Delsarte–Yudin bounds for 66 particles on the sphere S² with the flat-topped repulsion exp(−(r/0.8)⁸)

N = 66 classical particles lie on the unit sphere in ℝ³, and r is the chord between two. The energy E sums exp(−(r/0.8)⁸) over all 2145 pairs, and E₀ is its minimum. Particles may coincide.

Bounds are rounded outwards (lower ones down, upper ones up). Gaps and the slack on the trial come from the printed bounds.

Write exp(−(r/0.8)⁸) as f(t), with t = x·y = 1 − r²/2. The zonal polynomials of S² are P₁ = t, P₂ = (3t² − 1)/2, P₃ = (5t³ − 3t)/2, P₄ = (35t⁴ − 30t² + 3)/8, P₅ = (63t⁵ − 70t³ + 15t)/8, … By the addition theorem, each structure factor S_k = 1 + (1/33) Σ_pairs P_k(t) is a sum of squares. For h = Σ c_k P_k,
E = 2178 c₀ − 33 h(1) + Σ_pairs (f − h) + 33 Σ_(k≥1) c_k S_k,
so E₀ ≥ 2178 c₀ − 33 h(1) if h ≤ f and c₁, c₂, … ≥ 0. Numerically f = 0.145 + 0.367 P₁ + 0.422 P₂ + 0.303 P₃ + 0.0883 P₄ − 0.104 P₅ − 0.189 P₆ − 0.151 P₇ + … The negative P₅ term rules out h = f.

Linear programs find h, and interval arithmetic proves h ≤ f. The dual optimum (uncertified) gives a particle w partners at each contact point t, and its first negative S_k shows the least degree worth trying next. Up to degree 2 nothing beats h = 0 noticeably.
degree | t (w) with w ≥ 0.01 | f(t) | lower bound | next S_k ≤ −0.002 (k ≤ 30) | seconds
3 | −0.584 (32.5), 0.552 (32.5) | <10⁻¹², 0.021 | 23 | S₄ = −24 | 0.08
4 | −1 (6.6), −0.36 (30.7), 0.555 (25), 1 (2.7) | <10⁻¹², <10⁻¹², 0.024, 1 | 109.7 | S₅ = −14 | 0.07
5 | −0.844 (13), −0.239 (25.3), 0.539 (23.2), 1 (3.5) | <10⁻¹², <10⁻¹², 0.013, 1 | 127.4 | S₈ = −0.95 | 0.05
8 | −1 (0.2), −0.838 (13), −0.235 (25.2), 0.541 (23.1), 1 (3.5) | <10⁻¹², <10⁻¹², <10⁻¹², 0.015, 1 | 127.5 | S₉ = −5.5 | 0.06
11 | −0.863 (11.5), −0.397 (11.8), −0.148 (15.4), 0.542 (22.7), 1 (3.6) | <10⁻¹², <10⁻¹², <10⁻¹², 0.015, 1 | 128.7 | S₁₆ = −0.72 | 0.07
16 | −0.866 (11.2), −0.706 (0.44), −0.39 (12.2), −0.144 (14.9), 0.541 (22.8), 1 (3.6) | <10⁻¹², <10⁻¹², <10⁻¹², <10⁻¹², 0.015, 1 | 128.7 | S₂₃ = −0.56 | 0.09
30 | −0.866 (11.2), …, −0.383 (12), −0.143 (14.6), 0.541 (22.8), 1 (3.6) | <10⁻¹², …, <10⁻¹², <10⁻¹², 0.015, 1 | 128.7 | – | 0.1

The best of 300 descents puts the particles on 14 sites, to within r = 0.02: 1 site holding 6, 9 sites holding 5, 3 sites holding 4 and 1 site holding 3. Between sites t runs from −0.991 to 0.619. Its S_k start 0.12, 0.055, 0.23, 0.14, 0.97, 11, 12. Its verified energy gives 128.7 ≤ E₀ ≤ 143.8. Relative to the upper bound, the gap is 84% at degree 3, 24% at 4, 11% at 5, 11% at 8, 11% at 11, 11% at 16 and 11% at 30.

A short certificate is exactly
h = 0.0734 + 0.207 P₁ + 0.274 P₂ + 0.247 P₃ + 0.148 P₄ + 0.05 P₅,
with h ≤ f proved on 16 subintervals. It has h(1) = 0.9994 against f(1) = 1, so E₀ ≥ 126.8. Its slack on the trial is 17.0. From unrounded values, the S_k supply 32.4% of that, including S₁ (4.8%), S₂ (3.0%), S₃ (11.1%), S₄ (4.1%) and S₅ (9.4%). The table shares out the rest, assigning the trial's pairs to the nearest local minimum of f − h.
t | P₁, P₂, P₃, P₄, P₅ | f | h | pairs | share of slack
−0.844 | −0.844, 0.569, −0.237, −0.076, 0.306 | <10⁻¹² | −0.0001 | 435 | 5.8%
−0.234 | −0.234, −0.418, 0.319, 0.183, −0.332 | <10⁻¹² | −0.0003 | 826 | 18.4%
0.539 | 0.539, −0.064, −0.417, −0.345, −0.001 | 0.0135 | 0.0132 | 758 | 43.0%
1 | 1, 1, 1, 1, 1 | 1.0000 | 0.9994 | 126 | 0.4%

The same h gives E₀ ≥ 0.0367N² − 0.4997N for every N.
N | lower | trial's sites × occupancy | upper
64 | 118.3 | 1×6 + 10×5 + 2×4 | 135.3
65 | 122.5 | 9×5 + 5×4 | 137.3
66 | 126.8 | 1×6 + 9×5 + 3×4 + 1×3 | 143.8
67 | 131.2 | 2×6 + 7×5 + 5×4 | 148.6
68 | 135.7 | 1×7 + 1×6 + 7×5 + 5×4 | 154.0

Must particles come close? If all pairs have r ≥ r₀, h ≤ f is only needed there, and degree 30 gives E ≥ 129.6 for r₀ = 0.05, E ≥ 138.1 for r₀ = 0.1 and E ≥ 178.2 for r₀ = 0.2. The last exceeds the upper bound, so every ground state has a pair with r < 0.2.